The band edge of a layered potential

A particle on the line has H = −d²/dx² + V (ħ²/2m = 1). V is periodic, and each period has layers of widths w = (1, 1, 1/4, 1/4) and heights h = (0, 16, 1, 10). Enclose the bottom E₀ of the spectrum.

Bounds are rounded outwards (lower ones down, upper ones up), the free gap is rounded down, and the rank-one test's sum is rounded up. Percentages come from the rounded numbers as printed.

The bottom belongs to a periodic function, and H ≥ V + W′ − W² for any W. The mean of V is μ = (16 + 1/4 + 5/2)/(5/2) = 15/2, an upper bound. With W′ = μ − V, W passes the interfaces at 0, 15/2, −1, 5/8, 0 plus a constant, so centring it gives E₀ ≥ 15/2 − (17/4)² = −169/16 > −10.57, no better than min V.

On one period −d²/dx² ≥ Δ(1 − |1⟩⟨1|), with Δ ≤ 4π²/(Σw)², the free gap, and |1⟩ the normalized constant. By Cauchy–Schwarz, H ≥ E if E < Δ and Σw/(h + Δ − E) ≤ Σw/Δ. Here 16π²/25 > 25/4 = Δ, and E = 5/2 passes the rank-one test: 4/15 + 4/79 + 1/19 + 1/55 ≤ 0.389 ≤ 2/5. So E₀ ≥ 5/2 = 2.5.

For an upper bound let g be periodic with mean zero and g″ = V − μ, so that ∫Vg = −∫g′². At depth t in each layer, the first-order correction is
  g = 13/16 + 45t/16 − 15t²/4: ∫g′² = 1425/256, ∫g² = 279/256
  g = −1/8 − 75t/16 + 17t²/4: ∫g′² = 4771/768, ∫g² = 4697/3840
  g = −9/16 + 61t/16 − 13t²/4: ∫g′² = 7081/3072, ∫g² = 8689/491520
  g = 3/16 + 35t/16 + 5t²/4: ∫g′² = 4825/3072, ∫g² = 6629/98304
In all ∫g′² = 8015/512, ∫g² = 39291/16384 and ∫(V − μ)g² = 4663/2048. So 1 + (1/2)g gives E₀ ≤ 15/2 + (−24045/2048 + 4663/8192)/(5/2 + 39291/65536) < 3.90.

So 2.50 ≤ E₀ ≤ 3.90, a gap of 36% of the depth below V's mean (3.88). Numerically (uncertified) E₀ ≈ 3.618. On the same scale the lower bounds −10.57 and 2.50 miss it by 366% and 29%, and the upper bounds 7.50 and 3.90 by 100% and 7.3%.